Two electrons on a sphere, between two solvable couplings

Two electrons on the surface of a sphere in ℝ³ have H = −½(∇₁² + ∇₂²) + V, with V = 14/r along the chord r, for unit radius. For a radius of 14 bohr the energy is E/196 hartree. E is the lowest level of symmetry ³Dᵉ, whose states are functions of r times x₁y₁ − x₂y₂.

Bounds are rounded outwards (lower ones down, upper ones up), and λ's fraction of the way between the solvable couplings is rounded down. Relative errors come from the printed numbers.

Write the state as f(r) times the free state with orbital momenta 0 and 2. On f, H = 3 + K + V, and means ⟨…⟩ have the weight r³(4 − r²) on [0, 2]. Here Krᵏ = ¼k(k + 6) rᵏ − k(k + 2) rᵏ⁻². With V = λ/r and ε = E − 3, f = Σcₖrᵏ needs k(k + 2)cₖ = λcₖ₋₁ + [¼(k − 2)(k + 4) − ε]cₖ₋₂, with c₀ = 1.

To end at degree 3 the series needs ε = 27/4, and then c₁ = (1/3)λ, c₂ = −27/32 + (1/24)λ², c₃ = −(241/1440)λ + (1/360)λ³ and c₄ = 99/1024 − (203/17280)λ² + (1/8640)λ⁴. The largest zero of c₄, λ² = 203/4 + √(6961/4), λ ≈ 9.615940, gives the nodeless ground state f ≈ 1 + 3.205r + 3.009r² + 0.8605r³.

To end at degree 4 the series needs ε = 10, and then c₁ = (1/3)λ, c₂ = −5/4 + (1/24)λ², c₃ = −(4/15)λ + (1/360)λ³, c₄ = 5/16 − (31/1440)λ² + (1/8640)λ⁴ and c₅ = (283/8400)λ − (11/12600)λ³ + (1/302400)λ⁵. The largest zero of c₅, λ² = 132 + √7236, λ ≈ 14.73312, gives likewise f ≈ 1 + 4.911r + 7.794r² + 4.955r³ + 1.093r⁴.

ε(λ) is concave, being a minimum of linear functions, and λ = 14 lies at least 0.85673 of the way from 9.615940 to 14.73312, so ε ≥ 27/4 + 0.85673 × 13/4 ≥ 9.5343. The two exact states, used as trial states, give the tangents 27/4 + 4.38406 × 0.648599 ≤ 9.5935 and 10 − 0.73312 × 0.623815 ≤ 9.5427, whose slopes are their means of 1/r.

At λ = 14 itself, take ε = 9.48, the best from a scan, and stop at degree 4, working with exact coefficients and rounding only for display:
f ≈ 1 + (14/3)r + 6.9817r² + 4.1113r³ + 0.80413r⁴
(K + V − 9.48)f ≈ 0.03389r³ + 0.4181r⁴.
Both are positive, so Barta gives ε ≥ 9.48.
With 11.08 and degree 3:
f ≈ 1 + (14/3)r + 6.7817r² + 3.4269r³
(K + V − 11.08)f ≈ −0.03776r² − 14.84r³.
Their signs differ everywhere, so the mean energy is lower and ε ≤ 11.08.

⟨Krᵏ⟩ = 0 and ⟨r⟩ = 48/35 give ⟨r²⟩ = 2, ⟨r³⟩ = 64/21, ⟨r⁴⟩ = 24/5, ⟨r⁵⟩ = 256/33, ⟨r⁶⟩ = 64/5, ⟨r⁷⟩ = 3072/143 and ⟨r⁸⟩ = 256/7. So Barta's unrounded f has ⟨f²⟩ ≈ 1764.2, mean 9.48 + 0.0616772 and variance 0.000174. The series ends at degree 5 with one change of sign at λ ≈ 11.62, where the second level is therefore at least 55/4, and it rises with λ, so Temple subtracts 0.000174/(55/4 − 9.5416772).

Against the estimate ε ≈ 9.54164823 from 14 powers:
method | ε | relative error
chord | ≥ 9.5343 | 0.077%
series of degree 4 | ≥ 9.48 | 0.65%
Temple | ≥ 9.541635 | 0.00014%
better tangent | ≤ 9.5427 | 0.011%
series of degree 3 | ≤ 11.08 | 16%
mean of Barta's f | ≤ 9.541678 | 0.00031%
Hence 12.541635 ≤ E ≤ 12.541678.